Ranking 4 shapes of H₈⁷⁺

Shape I: Sites 1–8 are fixed in the xy plane at (0,1), (0,3), (1,2), (3,0), (3,2), (3,4), (4,1) and (4,3), with x in units of 0.45 and y in units of 0.45√3.
Shape II: Sites 1–8 are fixed in the xy plane at (0,2), (1,1), (2,0), (2,2), (3,3), (3,5), (4,4) and (5,3), with x in units of 0.45 and y in units of 0.45√3.
Shape III: Sites 1–8 are fixed in the xy plane at (0,0), (1,1), (3,1), (4,0), (4,2), (5,1), (7,1) and (8,0), with x in units of 0.45 and y in units of 0.45√3.
Shape IV: Sites 1–8 are fixed in the xy plane at (0,0), (1,1), (2,0), (3,1), (5,1), (6,2), (7,1) and (8,2), with x in units of 0.45 and y in units of 0.45√3.
Each site holds a proton. An electron in ℝ³ has H = −½Δ − Σ Zᵢ/rᵢ in atomic units, Zᵢ being the 8 charges and rᵢ its distances to them. How do I, II, III and IV rank by the ground energy E, and by E + U with the nuclear repulsion U?

Bounds are rounded outwards (lower ones down, upper ones up). Differences and the percentage come from the printed bounds.

First, each one's point group, its repulsion, and the upper bound from an atomic orbital exp(−Zᵢrᵢ) on the best site:
I (C₂v): U = 7/0.9 + 10/√2.43 + 4/1.8 + 4/√5.67 + 2/2.7 + 1/√9.72 is in [19.1563, 19.1564]. Site 5 feels the potential 3/0.9 + 4/1.56 ≈ 5.90, and gives E ≤ −5.06.
II (C₂h): U = 9/0.9 + 4/√2.43 + 4/1.8 + 5/√5.67 + 3/2.7 + 2/√10.53 + 1/√15.39 is in [18.8703, 18.8704]. Site 4 feels the potential 3/0.9 + 2/1.56 + 1/1.8 + 1/2.38 ≈ 5.59, and gives E ≤ −4.84.
III (C₂v): U = 9/0.9 + 7/√2.43 + 4/1.8 + 4/√5.67 + 1/2.7 + 2/√10.53 + 1/3.6 is in [19.6570, 19.6571]. Site 3 feels the potential 4/0.9 + 1/1.56 + 1/1.8 + 1/2.38 ≈ 6.06, and gives E ≤ −5.03.
IV (C₂h): U = 11/0.9 + 4/√2.43 + 2/1.8 + 5/√5.67 + 1/2.7 + 2/√9.72 + 2/√10.53 + 1/√15.39 is in [19.8822, 19.8823]. Site 4 is as in II.

By Lieb's monotonicity theorem, E can't fall if none of the 28 distances shrinks. No matching of equal nuclei does that for any two of I, II, III and IV.

Write E = −k²/2. Relative to −½Δ + k²/2, each k/rᵢ has the eigenvalue 1/n on the nth shell of Sturmians (hydrogen orbitals with exponent k) about its site. Raising these to 1/(N+1) past shell N can only strengthen the attraction, and dropping them only weaken it, so finite matrices enclose E (Birman–Schwinger). The table has these enclosures, and how many of the 6 pairs they order.
N | I | II | III | IV | by E | by E+U | time
2 | [−6.96, −3.98] | [−7.03, −3.80] | [−7.25, −4.19] | [−7.18, −3.94] | 0 | 0 | 40 ms
4 | [−6.12, −5.75] | [−5.94, −5.31] | [−6.34, −5.77] | [−6.06, −5.35] | 0 | 2 | 60 ms
6 | [−6.072, −6.027] | [−5.84, −5.73] | [−6.262, −6.183] | [−5.93, −5.78] | 5 | 5 | 0.2 s
8 | [−6.065, −6.048] | [−5.825, −5.794] | [−6.252, −6.229] | [−5.908, −5.869] | 6 | 6 | 0.4 s
12 | [−6.0610, −6.0561] | [−5.8186, −5.8118] | [−6.2470, −6.2410] | [−5.9007, −5.8930] | 6 | 6 | 4.6 s

With the best bounds above, the differences in E are I − III in [0.180, 0.191], IV − I in [0.155, 0.168] and II − IV in [0.074, 0.089]. So III < I < IV < II. The widest enclosure is 1.8% of the least difference between III and II, 0.4224. Despite a smaller U, I binds the electron better than IV and III binds the electron better than IV. The single orbitals wrongly put I below III. The differences in E + U are I − II in [0.036, 0.049], III − I in [0.309, 0.321] and IV − III in [0.565, 0.580]. So II < I < III < IV.